The vorticity at which a superconducting ring nucleates in a uniform field

The linearized Ginzburg–Landau operator H = (−i∇ − A)² acts on the continuum ring 1/2 < r < 1, with ψ = 0 at r = 1/2 and ∂ψ/∂r = 0 at r = 1. The field is B = 8, in the hole too, so A_φ = 4r. Which angular factor e^(imφ) has the lowest level E, and what is E?

Bounds are rounded outwards (lower ones down, upper ones up). Gaps come from the printed numbers.

The enclosed flux is Φ = 4r² quanta, and sector m has the potential (m − Φ)²/r². Since 1 ≤ Φ ≤ 4, any m < 1 or m > 4 has a higher potential everywhere than the nearer of those two, and can't be lowest. Put r = 1/2 + ½x and call the radial function f(x). For f > 0 obeying the boundary conditions, a sector's lowest level lies within the range of Hf/f (Barta). When its numerator and denominator are expanded in x^j(1 − x)^(n − j), with n the larger degree, Hf/f is a weighted mean of the ratios of their coefficients. Numerical solutions suggest separating the sectors at 8.7.

m = 3: Hf = [−(4 + 8x + 4x²)f″ − (4 + 4x)f′ + (16 − 32x + 16x³ + 4x⁴)f]/(1 + 2x + x²), with f′(1) = 0.
  f = x(28 − 14x + 18x² − 42x³ + 39x⁴ − 17x⁵ + 3x⁶), f′ = 28 − 28x + 54x² − 168x³ + 195x⁴ − 102x⁵ + 21x⁶,
  Hf/f = (240 + 40x + 1672x² − 3092x³ + 1940x⁴ + 68x⁵ − 596x⁶ + 360x⁷ − 116x⁸ − 20x⁹ + 12x¹⁰)/(28 + 42x + 18x² − 20x³ − 27x⁴ + 19x⁵ + 8x⁶ − 11x⁷ + 3x⁸).
The ratios are 240/28 ≈ 8.57, 2440/322 ≈ 7.58, 12832/1656 ≈ 7.75, 40524/4996 ≈ 8.11, 80872/9745 ≈ 8.30, 105928/12793 ≈ 8.28, 93104/11430 ≈ 8.15, 55028/6867 ≈ 8.01, 21292/2659 ≈ 8.01, 4916/600 ≈ 8.19, 508/60 ≈ 8.47, all below 8.7.

m = 1: Hf = [−(4 + 8x + 4x²)f″ − (4 + 4x)f′ + (16x² + 16x³ + 4x⁴)f]/(1 + 2x + x²).
  f = x(12 − 6x − 4x² + 3x³), f′ = 12 − 12x − 12x² + 12x³,
  Hf/f = (192 + 192x − 96x³ − 112x⁴ − 40x⁵ + 32x⁶ + 12x⁷)/(12 + 18x − 4x² − 11x³ + 2x⁴ + 3x⁵).
The ratios are 192/12 ≈ 16.00, 1536/102 ≈ 15.06, 5184/356 ≈ 14.56, 9504/659 ≈ 14.42, 10064/698 ≈ 14.42, 5960/425 ≈ 14.02, 1728/140 ≈ 12.34, 180/20 ≈ 9.00, all above 8.7.

m = 2: Hf = [−(4 + 8x + 4x²)f″ − (4 + 4x)f′ + (4 − 16x + 8x² + 16x³ + 4x⁴)f]/(1 + 2x + x²).
  f = x(46 − 23x + 6x² − 28x³ + 36x⁴ − 19x⁵ + 4x⁶), f′ = 46 − 46x + 18x² − 112x³ + 180x⁴ − 114x⁵ + 28x⁶,
  Hf/f = (408 + 524x + 800x² − 2064x³ + 1200x⁴ + 408x⁵ − 600x⁶ + 248x⁷ − 128x⁸ − 12x⁹ + 16x¹⁰)/(46 + 69x + 6x² − 39x³ − 14x⁴ + 25x⁵ + 2x⁶ − 11x⁷ + 4x⁸).
The ratios are 408/46 ≈ 8.870, 4604/529 ≈ 8.703, 23876/2697 ≈ 8.853, 72160/8013 ≈ 9.005, 138848/15337 ≈ 9.053, 177904/19744 ≈ 9.011, 154904/17326 ≈ 8.941, 91464/10254 ≈ 8.920, 35376/3926 ≈ 9.011, 8064/880 ≈ 9.164, 800/88 ≈ 9.091, all above 8.7.

m = 4: Hf = [−(4 + 8x + 4x²)f″ − (4 + 4x)f′ + (36 − 48x − 8x² + 16x³ + 4x⁴)f]/(1 + 2x + x²).
  f = x(8 − 4x + 11x² − 22x³ + 19x⁴ − 9x⁵ + 2x⁶), f′ = 8 − 8x + 33x² − 88x³ + 95x⁴ − 54x⁵ + 14x⁶,
  Hf/f = (88 − 68x + 1072x² − 2092x³ + 1760x⁴ − 332x⁵ − 348x⁶ + 192x⁷ − 84x⁸ − 4x⁹ + 8x¹⁰)/(8 + 12x + 11x² − 4x³ − 14x⁴ + 7x⁵ + 3x⁶ − 5x⁷ + 2x⁸).
The ratios are 88/8 ≈ 11.00, 812/92 ≈ 8.83, 4420/479 ≈ 9.23, 14596/1476 ≈ 9.89, 29900/2954 ≈ 10.12, 39936/3983 ≈ 10.03, 36124/3650 ≈ 9.90, 22340/2241 ≈ 9.97, 9080/881 ≈ 10.31, 2112/200 ≈ 10.56, 192/20 ≈ 9.60, all above 8.7.

So the ground state has m = 3. Polynomials fitted to flatten Hf/f about the numerical energies, checked exactly, for it and for m = 2, which lies about 0.844 higher:
degree | E ≥ | E ≤ | m = 2 level ≥ | ≤ | E's gap/splitting | seconds
3 | 7 | 24 | 7.1 | 12.1 | 20 | 0.008
4 | 4 | 16 | 7.4 | 12.6 | 14 | 0.01
6 | 7.78 | 8.63 | 8.83 | 9.24 | 1.0 | 0.02
8 | 8.151 | 8.214 | 9.015 | 9.037 | 0.075 | 0.02
11 | 8.18112 | 8.18200 | 9.02529 | 9.02555 | 0.0010 | 0.03
15 | 8.1815497 | 8.1815520 | 9.02541738 | 9.02541788 | 2.7e-6 | 0.04

The candidate sectors' lowest levels are about 12.682 (m = 1), 9.0254 (m = 2), 8.1816 (m = 3) and 10.041 (m = 4).

The lowest sector as B is scaled:
factor | m | lower | upper
0.3 | 1 | 7.5095 | 7.5096
0.55 | 2 | 7.9257 | 7.9258
0.85 | 2 | 8.1335 | 8.1336
1 | 3 | 8.1815 | 8.1816
1.1 | 3 | 8.2910 | 8.2911